Young-diagram inequalities for the SU(3) ladder with columnar dimerization

For each n ∈ ℤ, the sites aₙ, bₙ, cₙ and dₙ have three states (colours), P swaps two sites, and

H = Σₙ [2 [P(aₙ, cₙ) + P(bₙ, dₙ)] + 4 [P(cₙ, aₙ₊₁) + P(dₙ, bₙ₊₁)] + 3 [P(aₙ, bₙ) + P(cₙ, dₙ)]].

Bound the ground-state energy per cell, e, in exact rationals.

Bounds and percentage ranges are rounded outwards (lower ends down, upper ends up), but values after ≈ are rounded to the nearest. The gap and percentages come from the printed bounds.

Averaged over n, let x = ⟨P(aₙ, cₙ) + P(bₙ, dₙ)⟩/2, y = ⟨P(cₙ, aₙ₊₁) + P(dₙ, bₙ₊₁)⟩/2 and z = ⟨P(aₙ, bₙ) + P(cₙ, dₙ)⟩/2, so that e = 4x + 8y + 6z. A block here is two groups of sites, with one coupling inside each and one between them. The sum P(A) of all swaps in a group equals Σ(column − row) over the boxes of its Young diagram, which has at most three rows and is written by row lengths. The swaps across are P(A; B) = P(A ∪ B) − P(A) − P(B), and α⊗β → γ gives the diagrams of A, B and A ∪ B. A block's lowest level, averaged over its images under the lattice's symmetries, is a linear inequality on the means, and a linear program combines these.

Single bonds give x ≥ −1, y ≥ −1 and z ≥ −1, so e ≥ −4 − 8 − 6 = −18. Such blocks of three gain nothing in x, y and z alone.

Blocks of four sites:
- P(a₁, d₁; b₁, c₁) is least for [11]⊗[2] → [211], at −2 + 1 − 1 = −2, tied with [2]⊗[11] → [211] and [2]⊗[2] → [22], so x + z ≥ −1 (the last optimum had −2).
- P(c₁, b₂; d₁, a₂) is least for [11]⊗[2] → [211], at −2 + 1 − 1 = −2, tied with [2]⊗[11] → [211] and [2]⊗[2] → [22], so y + z ≥ −1 (was −2).
Then e = 4(x + z) + 6y + 2(y + z) ≥ −4 − 6 − 2 = −12. An optimal point is x = −1, y = −1, z = 0. Such blocks of five or six gain nothing in x, y and z alone.

Bring in the uncoupled p = ⟨P(aₙ, aₙ₊₁) + P(bₙ, bₙ₊₁) + P(cₙ, cₙ₊₁) + P(dₙ, dₙ₊₁)⟩/4, which must cancel in the end:
- 2P(a₁, a₂; c₁) − P(a₁, a₂) is least for [11]⊗[1] → [111], at 2(−3 + 1) − (−1) = −3, tied with [2]⊗[1] → [21], so 2x + 2y − p ≥ −3.
- P(a₁, c₂; c₁, a₂) is least for [11]⊗[2] → [211], at −2 + 1 − 1 = −2, tied with [2]⊗[11] → [211] and [2]⊗[2] → [22], so x + p ≥ −1.
Then e = (6/5)(2x + 2y − p) + (2/5)(x + z) + (6/5)(x + p) + (28/5)(y + z) ≥ −18/5 − 2/5 − 6/5 − 28/5 = −54/5 = −10.8. An optimal point is x = −4/5, y = −4/5, z = −1/5, p = −1/5.

All two-group blocks of up to six among seven consecutive sites (ordered a₁, b₁, c₁, d₁, a₂, …), with 11 unknowns, give e ≥ −118/11 ≈ −10.7273 from 9 inequalities, a separate certificate that is not printed. The uncoupled p was picked with hindsight, by trying subsets of the means in this program's certificate.

From above, take products of antisymmetrized blocks. A swap is −1 inside one, and between blocks its mean is the chance of equal colours. Periods of 1, 2 and 3 cells were searched.
- Single sites, repeated every cell: give colour 1 to a₁, d₁ and colour 2 to b₁, c₁. Then x = 0, y = 0 and z = 0, so e ≤ 0.
- Pairs, repeated every two cells: antisymmetrize c₁a₂ in colours {1, 2}, d₁b₂ in colours {1, 3}, c₂a₃ in colours {1, 3} and d₂b₃ in colours {1, 2}. Then x = 1/4, y = −1 and z = 1/4, so e ≤ −11/2 = −5.5.
- Up to three sites, repeated every three cells: antisymmetrize b₁d₁b₂ in a singlet, c₁a₂c₂ in a singlet, d₂a₃b₃ in a singlet and c₃d₃a₄ in a singlet. Then x = (4×1/3 − 2×1)/6 = −1/9, y = (−4×1 + 2×1/3)/6 = −5/9 and z = (4×1/3 − 2×1)/6 = −1/9, so e ≤ −50/9 ≈ −5.5556.

Numerically, weighted clusters of 9 sites certify e ≥ −9.276 (0.5 s for the best cluster tried), and a matrix-product state of bond dimension 32 certifies e ≤ −8.275 (5 s). The gap between the rational bounds −118/11 (from all two-group blocks) and −50/9 is 5.17, about 36% of the best upper bound's depth below the infinite-temperature energy of 6. By the numerical bounds, the rational lower bound's own error is 28 to 48% of that gap.

The matrix-product state has x = −0.3667, y = −0.7556, z = −0.1274 and p = 0.1183 (uncertified). Its excess over −54/5, which includes its own error, is the sum of each inequality's slack times its multiplier:

inequality | slack | multiplier | product
2x + 2y − p ≥ −3 | 0.6371 | 6/5 | 0.7645
x + z ≥ −1 | 0.5059 | 2/5 | 0.2024
x + p ≥ −1 | 0.7516 | 6/5 | 0.9019
y + z ≥ −1 | 0.1170 | 28/5 | 0.6552

These products, from the rounded means, add up to 2.5240.

With coupling J on the z bonds, e = 4x + 8y + 2Jz. Leaving out the uncoupled pairs, the inequalities above give:

J | optimal x, y, z | e ≥
0 to 6 | −1, −1, 0 | −12
6 to 16 | 0, 0, −1 | −2J